Lowest energy at 5 flux quanta per cell in a hexagonal lattice with plane group p6mm

A spinless charge in the infinite plane has H = (−i∇ − A)² + V, with

V = −0.3 C₁ + 0.05 C₂
C₁ = cos x + cos y + cos(x − y)
C₂ = cos(3x − 2y) + cos(3x − y) + cos(2x − 3y) + cos(2x + y) + cos(x − 3y) + cos(x + 2y)

The coordinates are the phases bᵢ·r of the cell's reciprocal basis, so ∇² = ∂x² + ∂x∂y + ∂y², with energies in units of ħ²b₁²/2m. Reciprocal vectors G = (h, j) have integer entries, and |G|² = h² + hj + j². Lengths are in units of 1/b₁. The field B = curl A is uniform, and B times the cell's area is 2π × 5. Bound the bottom E₀ of the spectrum.

Bounds are rounded outwards (lower ones down, upper ones up) unless marked ≈, and the factors exp(−X/2) and √(1 − exp(−X)) below are rounded up. Percentages come from the printed numbers.

The cell's area is 4π²/√0.75, so B ≈ 0.689161, and without V the Landau levels are (2n + 1)B. Term by term V ≥ −(0.3×3 + 0.05×6) = −1.2, and subdividing the cell proves V ≥ v = −0.726. Hence E₀ ≥ B + v ≥ −0.037. By the diamagnetic inequality, E₀ is also at least its value with no field, which plane waves put above −0.163. To mix the two, let K = (−i∇ − A)² ≥ B and write H = 0.8K + (0.2K + V). The bracket is at least the bottom of −0.2∇² + V, which plane waves put above −0.470. So E₀ ≥ 0.8B − 0.470 ≥ 0.081, better than either.

Let P project on the lowest Landau level. It turns a wave exp(iG·r) into exp(−X/2) times a unitary, with X = |G|²/2B. These are the waves of V and V²:

wave | G² | sum of coefficients' sizes ≤ | X | exp(−X/2) ≤
C₁ | 1 | 3 | 0.726 | 0.696
C₂ | 7 | 6 | 5.08 | 0.079
C₃ = cos(2x − y) + cos(x − 2y) + cos(x + y) | 3 | 3 | 2.18 | 0.337
C₄ = cos 2x + cos 2y + cos(2x − 2y) | 4 | 3 | 2.90 | 0.235
C₅ = cos 3x + cos 3y + cos(3x − 3y) | 9 | 3 | 6.53 | 0.039
C₆ = cos(4x − 2y) + cos(2x − 4y) + cos(2x + 2y) | 12 | 3 | 8.71 | 0.013
C₇ = cos(4x − 3y) + cos(4x − y) + cos(3x − 4y) + cos(3x + y) + cos(x − 4y) + cos(x + 3y) | 13 | 6 | 9.43 | 0.009
C₈ = cos 4x + cos 4y + cos(4x − 4y) | 16 | 3 | 11.6 | 0.004
C₉ = cos(5x − 4y) + cos(5x − y) + cos(4x − 5y) + cos(4x + y) + cos(x − 5y) + cos(x + 4y) | 21 | 6 | 15.2 | 0.001
C₁₀ = cos 5x + cos 5y + cos(5x − 5y) | 25 | 3 | 18.1 | 0.001
C₁₁ = cos(6x − 3y) + cos(3x − 6y) + cos(3x + 3y) | 27 | 3 | 19.6 | 0.001
C₁₂ = cos(6x − 4y) + cos(6x − 2y) + cos(4x − 6y) + cos(4x + 2y) + cos(2x − 6y) + cos(2x + 4y) | 28 | 6 | 20.3 | 0.001

So ‖PVP‖ ≤ 0.9×0.696 + 0.3×0.079 = 0.6501. Each wave leaks out of the level with amplitude √(1 − exp(−X)), so the squared coupling to higher levels is at most (0.9×0.719 + 0.3×0.997)² ≤ 0.896. It's also at most ‖PV²P‖, and
V² = 0.1425 + 0.0925 C₁ − 0.0125 C₂ + 0.0625 C₃ + 0.015 C₄ − 0.03 C₅ − 0.0275 C₆ − 0.015 C₇ + 0.0025 C₈ + 0.0025 C₉ + 0.0025 C₁₀ + 0.0025 C₁₁ + 0.00125 C₁₂
makes that at most 0.1425 + 0.2775×0.696 + 0.075×0.079 + 0.1875×0.337 + 0.045×0.235 + 0.09×0.039 + 0.0825×0.013 + 0.09×0.009 + 0.0075×0.004 + 0.015×0.001 + 0.0075×0.001 + 0.0075×0.001 + 0.0075×0.001 ≤ 0.421. The two blocks of H are at least B − 0.6501 ≥ 0.0390 and 3B + v ≥ 1.3414. The 2×2 matrix with that diagonal and squared coupling 0.421 gives E₀ ≥ −0.230, which is no improvement. From above, the level's Gaussian state damps each wave by exp(−X). Centred at (0, 0)π, where C₁ ≈ 3.00 and C₂ ≈ 6.00, it gives E₀ ≤ 0.256.

The unitaries for (1, 0) and (0, 1) commute up to exp(±2πi × 1/5), so they reduce to 5×5 clock and shift matrices, times phases exp(iθ₁) and exp(iθ₂). Now let P keep N levels. At each θ, Ritz's method gives an upper bound. Any E < (2N + 1)B + v is a lower one if no eigenvalue falls below it on subtracting [PV²P − (PVP)²]/[(2N + 1)B + v − E] (Schur). The best state's energy is stationary in θ, so a grid of half-spacing δ misses it by at most ½Σ|V(G)|(|h| + |j|)²δ² ≈ 3.40δ², an allowance that the lower bounds include.

N | (2N + 1)B + v | E₀ ≥ | E₀ ≤ | width/(B − E₀) | allowance for θ | time
1 | 1.34 | 0.160 | 0.254 | 19% | 0.00046 | 1.9 s
2 | 2.72 | 0.194 | 0.205 | 2.2% | 0.00046 | 2.1 s
4 | 5.48 | 0.1977 | 0.1996 | 0.39% | 0.00046 | 2.6 s
8 | 10.99 | 0.19820 | 0.19876 | 0.11% | 0.00046 | 7.7 s

So 0.19820 ≤ E₀ ≤ 0.19876, and the lattice lowers the energy by between 0.49040 and 0.49097. The lowest level's upper bound alone finds 89% of the proved 0.49040. At other fields:

flux quanta | B | E₀ | B − E₀
0 | 0 | [−0.163, −0.162] | [0.162, 0.163]
3 | 0.4135 | [0.021, 0.023] | [0.390, 0.393]
5 | 0.689161 | [0.19820, 0.19876] | [0.49040, 0.49097]
10 | 1.3783 | [0.765, 0.767] | [0.611, 0.614]